Band minimum with anisotropic spin–orbit coupling, in a square lattice with plane group p4gm

A spin-½ particle in the infinite plane has H = p² + 0.8 p₁σy − 0.4 p₂σx + V, where p₁ and p₂ are the components of −i∇ along ∇x and across it (on the side of ∇y), and

V = −3 C₁ + 2 C₂
C₁ = sin 2x sin y − sin x sin 2y
C₂ = cos 3x cos y + cos x cos 3y

Lengths are in units of a/2π and energies of (2πħ/a)²/2m, for a square of side a. Reciprocal vectors G = (h, j) have integer entries, and |G|² = h² + j². Bound its least energy E₁ over all Bloch vectors.

Bounds are rounded outwards (lower ones down, upper ones up), and squared distances are rounded up. Percentages come from the printed numbers.

Term by term V ≥ −(3×2 + 2×2) = −10, and subdividing the cell proves V ≥ v = −4.01. First bound E₀, the least energy of p² + V, whose eigenfunction is positive and so fully symmetric.

function | t = p² | mean square
f₁ = 1 | 0 | 1
f₂ = cos x cos y | 2 | 1/4
f₃ = cos 2x + cos 2y | 4 | 1
f₄ = sin 2x sin y − sin x sin 2y | 5 | 1/2
f₅ = cos 3x cos y + cos x cos 3y | 10 | 1/2
f₆ = sin 3x sin 2y − sin 2x sin 3y | 13 | 1/2
f₇ = cos 4x + cos 4y | 16 | 1
f₈ = sin 4x sin y − sin x sin 4y | 17 | 1/2
f₉ = cos 3x cos 3y | 18 | 1/4
f₁₀ = cos 4x cos 2y + cos 2x cos 4y | 20 | 1/2
f₁₁ = sin 4x sin 3y − sin 3x sin 4y | 25 | 1/2
f₁₂ = sin 5x sin 2y − sin 2x sin 5y | 29 | 1/2

C₁f₁ = f₄
C₂f₁ = f₅
Vf₁ = −3 f₄ + 2 f₅
C₁f₄ = (1/2) f₁ − (1/2) f₂ − (1/4) f₃ + (1/2) f₅ − (1/4) f₇ − (1/2) f₉ + (1/4) f₁₀
C₂f₄ = (1/2) f₄ − (1/4) f₆ − (1/4) f₈ − (1/4) f₁₁ + (1/4) f₁₂
Vf₄ = −1.5 f₁ + 1.5 f₂ + 0.75 f₃ + f₄ − 1.5 f₅ − 0.5 f₆ + 0.75 f₇ − 0.5 f₈ + 1.5 f₉ − 0.75 f₁₀ − 0.5 f₁₁ + 0.5 f₁₂

Orthogonal to f₁ and f₄, p² + V ≥ t + v ≥ 2 − 4.01 = −2.01. So E = −2.217 is a lower bound if the Schur complement of p² + V − E on f₁ and f₄ is nonnegative. Each other function lowers that by at most the product of its couplings over t + v − E, which leaves [[a, b], [b, c]], with
a = 2.217 − 2/8.207 ≥ 1.9733
c = 4.1085 − 0.5625/0.207 − 0.5625/2.207 − 1.125/8.207 − 0.125/11.207 − 0.5625/14.207 − 0.125/15.207 − 0.5625/16.207 − 0.28125/18.207 − 0.125/23.207 − 0.125/27.207 ≥ 0.88
|b| = |−1.5 + 1.5/8.207| ≤ 1.3173
As a > 0 and ac ≥ b², E₀ ≥ −2.217. From above, f₁ + u f₄ has energy (−3 u + 3 u²)/(1 + 0.5 u²), and u = 0.45 gives E₀ ≤ −0.674. More functions give −0.8129 ≤ E₀ ≤ −0.8128.

Without V the least energy is min [p² − 0.8 |p|] = −0.16, so E₁ ≥ −4.170. Multiplying the minimizing spinor plane wave by that eigenfunction gives E₁ ≤ E₀ − 0.16 ≤ −0.972. Completing squares, H = (p₁ + 0.4σy)² + (p₂ − 0.2σx)² − 0.2 + V. A gauge field, even a matrix one, can't bring the kinetic energy below that of the spinor's modulus, so this diamagnetic inequality gives E₁ ≥ E₀ − 0.2 ≥ −1.013. Or give a share s of p² to the spin terms and the rest to V, and add the two parts' least energies. These rows include the best of s = 0.1, 0.2, …, 0.9:

s | spin part ≥ | lattice part ≥ | E₁ ≥
0.2 | −0.800 | −0.948 | −1.748
0.4 | −0.400 | −1.133 | −1.533
0.6 | −0.267 | −1.397 | −1.664

V's symmetries that keep the two axes, with the spin turned to match, and time reversal leave 1/4 of the zone, a quadrilateral with corners Γ = (0, 0), X = (1/2, 0), X′ = (0, 1/2) and M = (1/2, 1/2). Keep 354 spinor waves, and use H ≥ p² − 0.8 |p| − 4.01 on the rest, with |p| ≥ |G| − max |k|, in a Schur complement at energy 0.5, to get a lower matrix. Cut the domain into cells, and let μ be the lower matrix's least eigenvalue at k, which is at most the lowest band there. For any point c, μ − |k − c|² is concave in k, so its least value at the corners bounds the whole cell. With rounded entries, eight triangles give E₁ ≥ −0.985:

corners | μ there | c | squared distance to c | least difference
Γ, X′, M | −0.865, −0.839, −0.828 | (0.23, 0.23) | 0.106, 0.126, 0.146 | −0.974
Γ, (1/4, 0), (1/4, 1/4) | −0.865, −0.965, −0.936 | (0.25, 0.07) | 0.068, 0.005, 0.033 | −0.970
(1/4, 0), (3/8, 0), (3/8, 1/8) | −0.965, −0.982, −0.973 | (0.38, 0.03) | 0.018, 0.001, 0.010 | −0.983
(1/4, 0), (3/8, 1/8), (1/4, 1/4) | −0.965, −0.973, −0.936 | (0.33, 0.08) | 0.013, 0.005, 0.036 | −0.978
(1/4, 1/4), (3/8, 1/8), (1/2, 1/4) | −0.936, −0.973, −0.937 | (3/8, 1/8) | 0.032, 0, 0.032 | −0.973
(1/4, 1/4), (1/2, 1/4), M | −0.936, −0.937, −0.828 | (0.38, 0.25) | 0.017, 0.015, 0.077 | −0.953
(3/8, 0), X, (3/8, 1/8) | −0.982, −0.975, −0.973 | (0.41, 0.03) | 0.003, 0.009, 0.011 | −0.985
(3/8, 1/8), X, (1/2, 1/4) | −0.973, −0.975, −0.937 | (0.44, 0.06) | 0.009, 0.008, 0.040 | −0.983

Ritz's value at about (0.402, 0), found by the bisection below, gives E₁ ≤ −0.982257. The slack is the distance to the best upper bound, as a share of E₀ − E₁ ≈ 0.169. Now bisect the worst cell repeatedly, each half keeping its parent's bound if that is better. Here the corner values and distances aren't rounded.

method | E₁ ≥ | slack | time
diamagnetic | −1.013 | 18% | –
sharing, s = 0.4 | −1.533 | 326% | –
two triangles | −1.005 | 13% | 0.3 s
eight triangles | −0.9838 | 0.91% | 1.7 s
30 triangles | −0.982268 | 0.0065% | 7.5 s

So −0.982268 ≤ E₁ ≤ −0.982257. At Γ the band is at least −0.865, so the minimum isn't there. The spin terms gain between 1.05 and 1.06 times what they do without V. At other couplings:

spin–orbit terms times | E₀ − E₁ | without V | a near-best k
0.5 | [0.042, 0.043] | 0.040 | (0.20, 0)
1 | [0.169, 0.170] | 0.160 | (0.40, 0)
1.5 | [0.381, 0.382] | 0.360 | (0.39, 0)